Two bosons and an impurity in a one-dimensional trap

Two identical bosons A of mass 3 and an atom B of mass 1 move on a continuous line, each in a harmonic trap with ħ = ω = 1. Pairs repel by gδ(x − x′), with g(AA) = 10 and g(AB) = 10. E is the lowest level of odd parity of the internal motion, without the centre of mass's ½.

Bounds are rounded outwards (lower ones down, upper ones up). Gaps come from the printed numbers.

In mass-scaled coordinates this is a plane oscillator, where a pair of reduced mass μ makes a δ line of strength γ = g√μ: 10√(3/2) = 12.247 for AA and 10√(3/4) = 8.6603 for AB. Each ordering fills a wedge of angle φ, with cos²φ = (3/2) × (3/4)/3² = 1/8 (69.295°) for AAB and cos²φ = (3/4) × (3/4)/1² = 9/16 (41.410°) for ABA. Free levels are 2, 4, 4, 6, 6, 6, 8, 8, …, and hard cores on all three pairs give 1 + 180°/69.295° in AAB, so 2 ≤ E ≤ 3.598.

In the free state with (1, 0) quanta along and across AA, √π V = 12.247 + 2 × 8.6603 × 1/8 ≈ 14.412, so first order estimates 2 + 14.412/√π = 10.131, beyond even the hard-core value.

Weinstein weakens each line by letting it act on only n Hermite modes. With G their free resolvent, each negative eigenvalue of 1/γ + G(ε) is a level lifted above ε. Take ε = 3.31 and the mode x exp(−x²/2), which leaves 1.81 for the motion across. On one line G = Γ(−0.655)/2Γ(−0.155) = 0.2737. Between lines whose directions differ by θ, √π G = Σⱼ C(2j, j) 4⁻ʲ cos²ʲ⁻¹θ (cos²θ − 2j sin²θ)/(2j + 2 − ε):
AA and AB, θ = 69.295°: √(1/8) × [−1/1.31 − (13/16)/0.69 − (81/512)/2.69 − (205/8192)/4.69 − 0.00367/6.69 + …], so the whole series gives G = −0.4001
AB and the other AB, θ = 180° − 41.410°: −√(9/16) × [−1/1.31 − (5/32)/0.69 − (513/2048)/2.69 − 0.204/4.69 − 0.143/6.69 + …], so G = 0.4952.
On AA and the normalized sum of the AB modes (whose coupling to AA gains √2), 1/γ + G = [[0.0816 + 0.2737, −0.5658], [−0.5658, 0.1155 + 0.2737 + 0.4952]], with eigenvalues −0.0047 and 1.24. Of one free level under 3.31, none can stay, so E ≥ 3.31. At 3.36, [[0.406, −0.584], [−0.584, 0.931]] lifts zero of one, too few.

Rayleigh–Ritz with polynomials in each wedge's polar coordinates gives upper bounds. Gaps are relative to the shift from 2, about 1.39.
n | trial functions | lower | upper | gap | time
1 | hard cores | 3.31 | 3.60 | 21% | 70 ms
2 | 12 | 3.388 | 3.417 | 2.1% | 80 ms
4 | 40 | 3.39361 | 3.39427 | 0.047% | 80 ms
8 | 84 | 3.394148 | 3.394234 | 0.0062% | 0.12 s
16 | 180 | 3.394220 | 3.394234 | 0.0010% | 0.22 s
32 | 288 | 3.3942310 | 3.3942332 | 0.00016% | 0.55 s
So 3.3942310 ≤ E ≤ 3.3942332. Eight modes give 2.237 without AA (whose trial ⟨V⟩ is 0.117) and 2.910 without AB (whose trial ⟨V⟩ is 0.069).

The same methods enclose the other low levels of this symmetry.
level | free | bounds (lower at n = 8) | all cores hard
second | 4 | [5.35452, 5.35488] | 3 + 180°/69.295° ≈ 5.598 in AAB
third | 4 | [5.917455, 5.917457] | 1 + 360°/69.295° ≈ 6.195 in AAB
fourth | 6 | [7.32093, 7.32189] | 5 + 180°/69.295° ≈ 7.598 in AAB
fifth | 6 | [7.884009, 7.884022] | 3 + 360°/69.295° ≈ 8.195 in AAB
sixth | 6 | [8.401647, 8.401699] | 1 + 540°/69.295° ≈ 8.793 in AAB

Scaling all couplings:
g(AA), g(AB) | lower at n = 16 | upper
1, 1 | 2.5765628 | 2.5765641
5, 5 | 3.2236371 | 3.2236467
20, 20 | 3.491820 | 3.491836
100, 100 | 3.575789 | 3.575807